Bottom of the lowest band, from local energies, in a square lattice with plane group p4mm

A particle in the infinite continuum has H = −∇² + V, where

V = 4 C₁ − 2 C₂
C₁ = cos 2x cos y + cos x cos 2y
C₂ = cos 3x + cos 3y

Lengths are in units of a/2π and energies of (2πħ/a)²/2m, for a square of side a. Reciprocal vectors G = (h, j) have integer entries, and |G|² = h² + j². Bound the least energy E₀, which is measured from V's mean.

Bounds and percentage ranges are rounded outwards (lower limits down, upper ones up). Percentages come from the printed numbers.

Term by term V ≥ −(4×2 + 2×2) = −12, and subdividing the cell proves V ≥ v = −8.21. To improve on E₀ ≥ −8.21, write H = (∇ + ∇S)†·(∇ + ∇S) + ε, with S real and periodic. Here ε = V + ∇²S − |∇S|² is the local energy of exp(−S). The first term is nonnegative and annihilates exp(−S), so min ε ≤ E₀ ≤ max ε (Barta).

Build S from C₁ and C₂. Each symmetrized wave C below has −∇²C = tC, so its coefficient in ∇Cᵢ·∇Cⱼ is that in CᵢCⱼ times (tᵢ + tⱼ − t)/2.

wave | t | size at most
C₁ | 5 | 2
C₂ | 9 | 2
C₃ = cos x cos y | 2 | 1
C₄ = cos 2x + cos 2y | 4 | 2
C₅ = cos 2x cos 2y | 8 | 1
C₆ = cos 3x cos y + cos x cos 3y | 10 | 2
C₇ = cos 4x + cos 4y | 16 | 2
C₈ = cos 3x cos 3y | 18 | 1
C₉ = cos 4x cos 2y + cos 2x cos 4y | 20 | 2
C₁₀ = cos 5x cos y + cos x cos 5y | 26 | 2
C₁₁ = cos 6x + cos 6y | 36 | 2

C₁² = 1/2 + (1/2) C₃ + (1/4) C₄ + (1/2) C₆ + (1/4) C₇ + (1/2) C₈ + (1/4) C₉, so |∇C₁|² = 5/2 + 2 C₃ + (3/4) C₄ − (3/4) C₇ − 2 C₈ − (5/4) C₉
C₁C₂ = C₃ + C₅ + (1/2) C₉ + (1/2) C₁₀, so ∇C₁·∇C₂ = 6 C₃ + 3 C₅ − (3/2) C₉ − 3 C₁₀
C₂² = 1 + 2 C₈ + (1/2) C₁₁, so |∇C₂|² = 9 − (9/2) C₁₁

For S = s₁C₁ + s₂C₂, ε has mean −2.5 s₁² − 9 s₂², and its terms include C₁ times 4 − 5 s₁ and C₂ times −2 − 9 s₂.

The coefficients 0.8 and −2/9 would make ∇²S cancel V. Tuned for a term-by-term estimate, S = 0.41 C₁ − 0.17 C₂ gives
ε = −0.68035 + 1.95 C₁ − 0.47 C₂ + 0.5002 C₃ − 0.126075 C₄ + 0.4182 C₅ + 0.126075 C₇ + 0.3362 C₈ + 0.001025 C₉ − 0.4182 C₁₀ + 0.13005 C₁₁.
The waves add up to at most 7.698 in size, so E₀ ≥ −8.38, which is no better than v.

Tuned for the true minimum, S = 0.44 C₁ − 0.18 C₂ gives
ε = −0.7756 + 1.8 C₁ − 0.38 C₂ + 0.5632 C₃ − 0.1452 C₄ + 0.4752 C₅ + 0.1452 C₇ + 0.3872 C₈ + 0.0044 C₉ − 0.4752 C₁₀ + 0.1458 C₁₁.
At (0, π/2), ε ≈ −3.14, and subdivision proves −3.16 ≤ ε ≤ 2.9 everywhere.

Since min ε is concave in S, it can be maximized numerically, and then proved by subdivision. The listed waves join S in order of their terms' sizes in the last ε above. The shortfall is measured from the upper end of −2.0512 ≤ E₀ ≤ −2.0511, which Ritz's method and a Schur complement give in 487 fully symmetric functions (the ground state is positive, so it has that symmetry).

waves in S | rounded coefficients of C₁, C₂ | E₀ ≥ | relative shortfall | time
C₁ and C₂ | 0.44, −0.19 | −3.15 | 54% | 21 ms
+ C₃, C₁₀ | 0.62, −0.18 | −2.66 | 30% | 47 ms
+ C₅, C₈, C₁₁ | 0.58, −0.20 | −2.48 | 21% | 65 ms
+ C₄, C₆, C₇, C₉ | 0.69, −0.17 | −2.39 | 17% | 0.1 s
+ 11 more from the previous row's ε | 0.69, −0.17 | −2.16 | 5.3% | 0.5 s
+ 22 more from the previous row's ε | 0.71, −0.17 | −2.075 | 1.2% | 2.4 s

The dual of the first row minimizes the energy over densities subject only to the uncertainty relation ⟨−∇²⟩ ≥ (25/4) ⟨C₁⟩²/⟨5/2 + 2 C₃ + (3/4) C₄ − (3/4) C₇ − 2 C₈ − (5/4) C₉⟩ and those for other mixtures of C₁ and C₂. These means are uncertified:

mean of | relaxed density | ground state
C₁ | −0.72 | −0.63
C₂ | 0.91 | 0.72
−∇² | 1.6 | 1.9

Second-order perturbation theory gives −4²×(1/2)/5 − 2²×1/9 ≈ −2.04444, which is provably too high, by 0.32% to 0.33% of |E₀|.